A renormalized lower bound for the spin-1 Heisenberg chain with a Dzyaloshinskii–Moriya term

Each site n ∈ ℤ has a spin Sₙ of length 1 (ħ = 1), and

H = Σₙ [Sₙ·Sₙ₊₁ + SᶻₙSˣₙ₊₁ − SˣₙSᶻₙ₊₁].

Bound the ground-state energy per site, e, by consistent marginals that a matrix-product tensor compresses.

Bounds are rounded outwards (lower ones down, upper ones up). Gaps come from the printed numbers.

Take the matrix-product state with A(+) = [[6, −3], [7, −2]], A(0) = [[−3, 6], [6, 3]] and A(−) = [[−2, −7], [3, 6]]. On the entries 11, 12, 22 of a symmetric M, its transfer map M → ΣAMAᵀ is [[49, −44, 94], [18, −39, −18], [94, 44, 49]], with leading eigenvalue 143. Contracting with the fixed point [[0.500, 0], [0, 0.500]] (shown rounded) on both sides gives ⟨Sₙ·Sₙ₊₁⟩ = −1.0504 and ⟨SᶻₙSˣₙ₊₁ − SˣₙSᶻₙ₊₁⟩ = −0.6639, so e ≤ −1.714. Bond dimension χ = 48 gives e ≤ −1.819. The best product state found has −1.414, which puts the correlation energy at about 0.405. Gaps to −1.819, in brackets below, are fractions of that.

Minimizing the energy over density matrices of a window whose left and right marginals agree gives e ≥ −2.562 on 2 sites (183%), −1.958 on 3 (34%), −1.941 on 4 (30%) and −1.874 on 5 (14%), the last in 5 s.

Beyond four sites, keep only ω = (1⊗W⊗1)ρ(1⊗W⊗1)ᵀ, of side 9χ², where W sends the inner spins to the product of their matrices: ++ → [[15, −12], [28, −17]], +0 → [[−36, 27], [−33, 36]], +− → [[−21, −60], [−20, −61]], 0+ → [[24, −3], [57, −24]], 00 → [[45, 0], [0, 45]], 0− → [[24, 57], [−3, −24]], −+ → [[−61, 20], [60, −21]], −0 → [[−36, −33], [27, 36]], −− → [[−17, −28], [12, 15]], and so on. If R and L multiply in one more spin's matrix on the right and on the left, the next length's ω′ ⪰ 0 has tr_right ω′ = (1⊗R)ω(1⊗R)ᵀ and tr_left ω′ = (L⊗1)ω(L⊗1)ᵀ. The true state meets all these conditions whatever the tensor, so each entry below is a lower bound on e. A column ends when it stalls, closes the gap or grows costly.

sites | side of ρ | the tensor above | a χ = 3 tensor with energy −1.744
6 | 729 | −1.867 (12%), 0.2 s | −1.866 (12%), 1 s
8 | 6561 | −1.856 (9.1%), 0.3 s | −1.848 (7.2%), 2 s
12 | 3¹² | −1.853 (8.4%), 0.4 s | −1.839 (4.9%), 6 s
16 | 3¹⁶ | −1.853 (8.4%), 0.6 s | −1.838 (4.7%), 9 s
24 | 3²⁴ | not run | −1.838 (4.7%), 18 s

Compression leaves a gap of 0.019 at best in this table, 2.9 times smaller than the 0.055 of five full sites. A random χ = 2 tensor gives −1.875 (14%) on 12 sites. Altogether −1.838 ≤ e ≤ −1.819. The lower bound comes from the table's entry for 24 sites and χ = 3, and the upper from the state with χ = 48, by separate certificates that are not printed.

uncertified mean | optimum on 24 sites, χ = 3 | a trial state of large χ
Sₙ·Sₙ₊₁ | −1.0926 | −1.0749
SᶻₙSˣₙ₊₁ − SˣₙSᶻₙ₊₁ | −0.7447 | −0.7443